Sums of squares for a spin-½ chain with XIZ, ZIX, XZ, ZX and X terms

Each site n ∈ ℤ has a spin ½, with Pauli matrices Xₙ, Yₙ, Zₙ, and

H = Σₙ [XₙZₙ₊₂ + ZₙXₙ₊₂ + 0.5 (XₙZₙ₊₁ + ZₙXₙ₊₁) + Xₙ].

Bound the ground-state energy per site, e, by writing H as a constant plus squares.

Bounds are rounded outwards (lower ones down, upper ones up). Gaps come from the printed numbers, unless stated otherwise.

Term by term, e ≥ −4. Anticommuting terms do better, with a term shared among its translates where that helps: (X₁Z₃ + X₃)² = 2, (Z₁X₃ + 0.25X₁Z₂ + 0.25X₂Z₃)² = 1.125 and (0.25Z₁X₂ + 0.25Z₂X₃)² = 0.125, so e ≥ −√2 − √1.125 − √0.125 ≥ −2.829.

A square A†A has a nonnegative mean, and a Pauli string's lies in [−1, 1]. Write ≃ for equality once summed over translates.
A = 9 − 2iY₁ + 4X₂ − Z₂ + 3Z₁X₂ + 6Z₂X₄ has A†A = 147 + 24Z₁ + 72X₂ − 18Z₂ − 12X₄ − 12X₁X₂ + 54Z₁X₂ + 108Z₂X₄ ≃ 147 + 60X₁ + 6Z₁ − 12X₁X₂ + 54Z₁X₂ + 108Z₁X₃.
B = 9 + 4X₃ − 2Z₃ + 3X₂Z₃ + 2X₁Z₃ + 4X₃Z₅ has B†B = 130 − 8X₁ − 12X₂ + 72X₃ − 36Z₃ + 32Z₅ + 12X₁X₂ + 54X₂Z₃ + 36X₁Z₃ + 72X₃Z₅ ≃ 130 + 52X₁ − 4Z₁ + 12X₁X₂ + 54X₁Z₂ + 108X₁Z₃.
The summand of H is then ≃ 0.0086 A†A + 0.0093 B†B − 2.4732 + 0.0004 X₁ − 0.0144 Z₁ − 0.0084 X₁X₂ − 0.0022 X₁Z₂ + 0.0356 Z₁X₂ − 0.0044 X₁Z₃ + 0.0712 Z₁X₃, so e ≥ −2.6098, after subtracting the sizes of the leftover strings.

A better choice:
C = 2 + Z₃ − X₂Z₃ − Z₃X₄ + 4X₁Z₃ + 3Y₁Y₃ + 2Z₁X₃ has C†C = 36 + 8X₁ − 2X₂ + 4Z₃ − 2X₄ − 8X₁X₂ − 4X₂Z₃ − 4Z₃X₄ + 28X₁Z₃ + 28Y₁Y₃ + 32Z₁X₃ + 2X₂X₄ − 8X₁X₄ ≃ 36 + 4X₁ + 4Z₁ − 8X₁X₂ − 4X₁Z₂ − 4Z₁X₂ + 2X₁X₃ + 28X₁Z₃ + 28Y₁Y₃ + 32Z₁X₃ − 8X₁X₄.
D = 9 + 5X₃ − 2Z₃ + 2X₂Z₃ + 2Z₃X₄ − 2Y₁Y₃ + 3X₃Z₅ + Z₃X₅ has D†D = 132 − 8X₂ + 90X₃ − 36Z₃ − 8X₄ − 4X₅ + 30Z₅ + 36X₂Z₃ + 36Z₃X₄ + 4X₄X₅ − 36Y₁Y₃ + 8X₂X₄ + 54X₃Z₅ + 6Y₃Y₅ + 18Z₃X₅ + 4X₂X₅ ≃ 132 + 70X₁ − 6Z₁ + 4X₁X₂ + 36X₁Z₂ + 36Z₁X₂ + 8X₁X₃ + 54X₁Z₃ − 30Y₁Y₃ + 18Z₁X₃ + 4X₁X₄.
E = 10 − 4iY₁ + 2X₃ − Z₃ + 2X₂Z₃ + 2Z₃X₄ + 3Y₁Y₃ + 9Z₁X₃ + 3Z₃X₅ has E†E = 228 + 36Z₁ − 4X₂ + 40X₃ − 20Z₃ − 4X₄ − 6X₅ + 40X₂Z₃ + 40Z₃X₄ + 12X₄X₅ − 72X₁X₃ + 54X₁Z₃ + 60Y₁Y₃ + 180Z₁X₃ + 8X₂X₄ + 60Z₃X₅ + 12X₂X₅ ≃ 228 + 26X₁ + 16Z₁ + 12X₁X₂ + 40X₁Z₂ + 40Z₁X₂ − 64X₁X₃ + 54X₁Z₃ + 60Y₁Y₃ + 240Z₁X₃ + 12X₁X₄.
The summand of H is then ≃ 0.0083 C†C + 0.0121 D†D + 0.00216 E†E − 2.38848 + 0.06364 X₁ + 0.00484 Z₁ − 0.00792 X₁X₂ + 0.0112 X₁Z₂ + 0.0112 Z₁X₂ + 0.02484 X₁X₃ − 0.00244 X₁Z₃ + 0.001 Y₁Y₃ − 0.0018 Z₁X₃ − 0.00792 X₁X₄, so e ≥ −2.52528, after subtracting the sizes of the leftover strings.

Matrix-product states of bond dimension χ give e ≤ −2.301 (χ = 2), −2.3454 (χ = 4) and −2.34551 (χ = 8 to 32). From its unrounded means, the best has ⟨C†C⟩ = 2.8, ⟨D†D⟩ = 4.43 and ⟨E†E⟩ = 7.0. With their weights these contribute 0.023 + 0.054 + 0.015 = 0.092 to its excess of about 0.180 over −2.52528, and the leftover strings the rest. The best product state found has −2.24437, which puts the correlation energy at about 0.10114. Gaps to −2.34551 below are fractions of that.

A semidefinite program finds the best squares built from all strings, of limited length, in a window of sites, with leftover terms of H bounded by their size:

most factors | most sites spanned | window | strings | e ≥ | gap | time
1 | 1 | 4 | 13 | −2.747 | 397% | 0.01 s
1 | 1 | 12 | 37 | −2.707 | 357% | 0.02 s
2 | 2 | 4 | 40 | −2.525 | 177% | 0.02 s
2 | 2 | 10 | 112 | −2.423 | 77% | 0.3 s
2 | 3 | 6 | 100 | −2.359 | 13% | 0.2 s
3 | 3 | 4 | 112 | −2.525 | 177% | 0.1 s
3 | 3 | 6 | 208 | −2.359 | 13% | 2 s
2 | 3 | 10 | 184 | −2.34645 | 0.93% | 2 s

So −2.34645 ≤ e ≤ −2.34551. The lower bound comes from the row (2, 3, 10), by a separate certificate that is not printed. The row (2, 3, 6) falls from −2.359 to −2.360 when the squares may not use Zₙ anywhere. Dropping Yₙ, Xₙ, the identity, ZₙZₙ₊₂, XₙYₙ₊₂, YₙXₙ₊₂ or ZₙXₙ₊₂ alone widens its unrounded gap by under 2%. Other strings, which it uses no more than these, were not tested.

uncertified mean | best row's optimum | trial state
XₙZₙ₊₂ | −0.561 | −0.560
ZₙXₙ₊₂ | −0.561 | −0.560
XₙZₙ₊₁ | −0.482 | −0.482
ZₙXₙ₊₁ | −0.482 | −0.482
Xₙ | −0.742 | −0.744
Zₙ | 0.612 | 0.613
XₙXₙ₊₁ | 0.533 | 0.534
XₙXₙ₊₂ | 0.495 | 0.498
YₙYₙ₊₂ | 0.174 | 0.172